A parabolic quantum dot with Dresselhaus coupling in a magnetic field

An electron in the continuum plane has H = ½π² + ½r² + 0.75(σ_xπ_x − σ_yπ_y) + σ_z, with π = p + 0.75(−y, x) for a field B = 1.5, Pauli matrices σ and ħ = m = e = 1. Enclose E, the lowest level with J = L_z − σ_z/2 = 1/2.

Bounds, including intermediate ones, are rounded outwards (lower ones down, upper ones up). Relative gaps and percentages come from the printed numbers.

The Fock–Darwin frequencies are Ω = √(1 + 0.5625) = 1.25 and Ω ± B/2 = 2 and 0.5. With n₊ and n₋ circular quanta, L_z = n₊ − n₋ and the energy is 1.25 + 2n₊ + ½n₋ + σ_z. The coupling raises n₊ while turning ↓ to ↑, with the squared element (0.75·2)²(n₊ + 1)/1.25 = 1.8(n₊ + 1), and raises n₋ while turning ↑ to ↓, with 0.1125(n₋ + 1). The sector is a chain with energies aᵢ and bonds bᵢ from i to i + 1:
i | n₊, n₋, spin | aᵢ | bᵢ²
0 | 0, 0, ↓ | 0.25 | 1.8
1 | 1, 0, ↑ | 4.25 | 0.1125
2 | 1, 1, ↓ | 2.75 | 3.6
3 | 2, 1, ↑ | 6.75 | 0.225
4 | 2, 2, ↓ | 5.25 | 5.4
5 | 3, 2, ↑ | 9.25 | 0.3375
6 | 3, 3, ↓ | 7.75 | 7.2
7 | 4, 3, ↑ | 11.75 | 0.45

Read as a gauge field, the coupling costs 0.5625, and the diamagnetic inequality gives H ≥ 1 − 0.5625 − 1 = −0.5625. Completing a square on each mode instead leaves 1.25 − 1 − 0.9 for ↓ and 1.25 + 1 − 0.225 for ↑, so H ≥ −0.65.

Cutting the chain gives upper bounds. For lower bounds, Cauchy–Schwarz trades each bond b of the tail for shifts −w and −b²/w of its two sites. If the tail then stays above ε, there are at most as many levels below ε as negative pivots dᵢ = aᵢ − ε − bᵢ²/dᵢ₊₁.

Keep 3 sites, with w alternating between 0.72 and 0.048 from b₂ on. Site 3 becomes 6.75 − 0.048 − 3.6/0.72 ≥ 1.7020, and site 4 becomes 5.25 − 0.72 − 0.225/0.048 ≥ −0.1575. Every two sites these rise by 0 and 0.16. At ε = −0.1628:
  d₂ = 2.9128 − 0.72 ≈ 2.1928
  d₁ = 4.4128 − 0.1125/2.1928 ≈ 4.361496
  d₀ = 0.4128 − 1.8/4.361496 ≈ 0.000098
With no negative pivots, E ≥ −0.1628. The plain cut at ε = −0.1616 has
  d₂ = 2.9116
  d₁ = 4.4116 − 0.1125/2.9116 ≈ 4.372961
  d₀ = 0.4116 − 1.8/4.372961 ≈ −0.000020
With one negative pivot, E ≤ −0.1616.

Keep 6 sites, with w alternating between 0.047 and 0.72 from b₅ on. Site 6 becomes 7.75 − 0.72 − 0.3375/0.047 ≥ −0.1508510639, and site 7 becomes 11.75 − 0.047 − 7.2/0.72 ≥ 1.7030000000. Every two sites these rise by 0.11 and 0. At ε = −0.1623486218:
  d₅ = 9.4123486218 − 0.047 ≈ 9.36535
  d₄ = 5.4123486218 − 5.4/9.36535 ≈ 4.835755
  d₃ = 6.9123486218 − 0.225/4.835755 ≈ 6.86582021
  d₂ = 2.9123486218 − 3.6/6.86582021 ≈ 2.388012142
  d₁ = 4.4123486218 − 0.1125/2.388012142 ≈ 4.36523830857
  d₀ = 0.4123486218 − 1.8/4.36523830857 ≈ 0.000000000084
With no negative pivots, E ≥ −0.1623486218. The plain cut at ε = −0.1623486181 has
  d₅ = 9.4123486181
  d₄ = 5.4123486181 − 5.4/9.412349 ≈ 4.8386342
  d₃ = 6.9123486181 − 0.225/4.8386342 ≈ 6.865847893
  d₂ = 2.9123486181 − 3.6/6.865847893 ≈ 2.3880142524
  d₁ = 4.4123486181 − 0.1125/2.3880142524 ≈ 4.365238346506
  d₀ = 0.4123486181 − 1.8/4.365238346506 ≈ −0.000000000032
With one negative pivot, E ≤ −0.1623486181.

In exact arithmetic, with gaps relative to the oscillator energy 1.25:
sites | first w | lower | upper | relative gap | seconds
1 | 0.72 | −0.48 | 0.26 | 0.59 | 0.03
2 | 0.052 | −0.1628 | −0.1583 | 0.0036 | 0.05
3 | 0.72 | −0.1628 | −0.1616 | 9.6e-4 | 0.04
4 | 0.048 | −0.1623489 | −0.1623426 | 5.0e-6 | 0.05
5 | 0.72 | −0.16234881 | −0.16234797 | 6.7e-7 | 0.05
6 | 0.047 | −0.1623486218 | −0.1623486181 | 3.0e-9 | 0.06

The eigenstate's weights on sites 0 to 5 are about 0.9120, 0.0861, 0.0017, 1.3e-4, 1.2e-6 and 7.7e-8 (uncertified). They give ⟨σ_z⟩ ≈ −0.827. Second-order perturbation theory from site 0 gives 0.25 − 1.8/4 ≈ −0.2000, which is below the best lower bound by 3.0% of 1.25.

The lowest level at six values of J:
J | without the coupling | lower | upper
3/2 | 2.25 | 1.48700 | 1.48701
1/2 | 0.25 | −0.16235 | −0.16234
−1/2 | 0.75 | 0.28155 | 0.28156
−3/2 | 1.25 | 0.72837 | 0.72838
−5/2 | 1.75 | 1.17769 | 1.17770
−7/2 | 2.25 | 1.62918 | 1.62919
Of these, J = 1/2 is the lowest.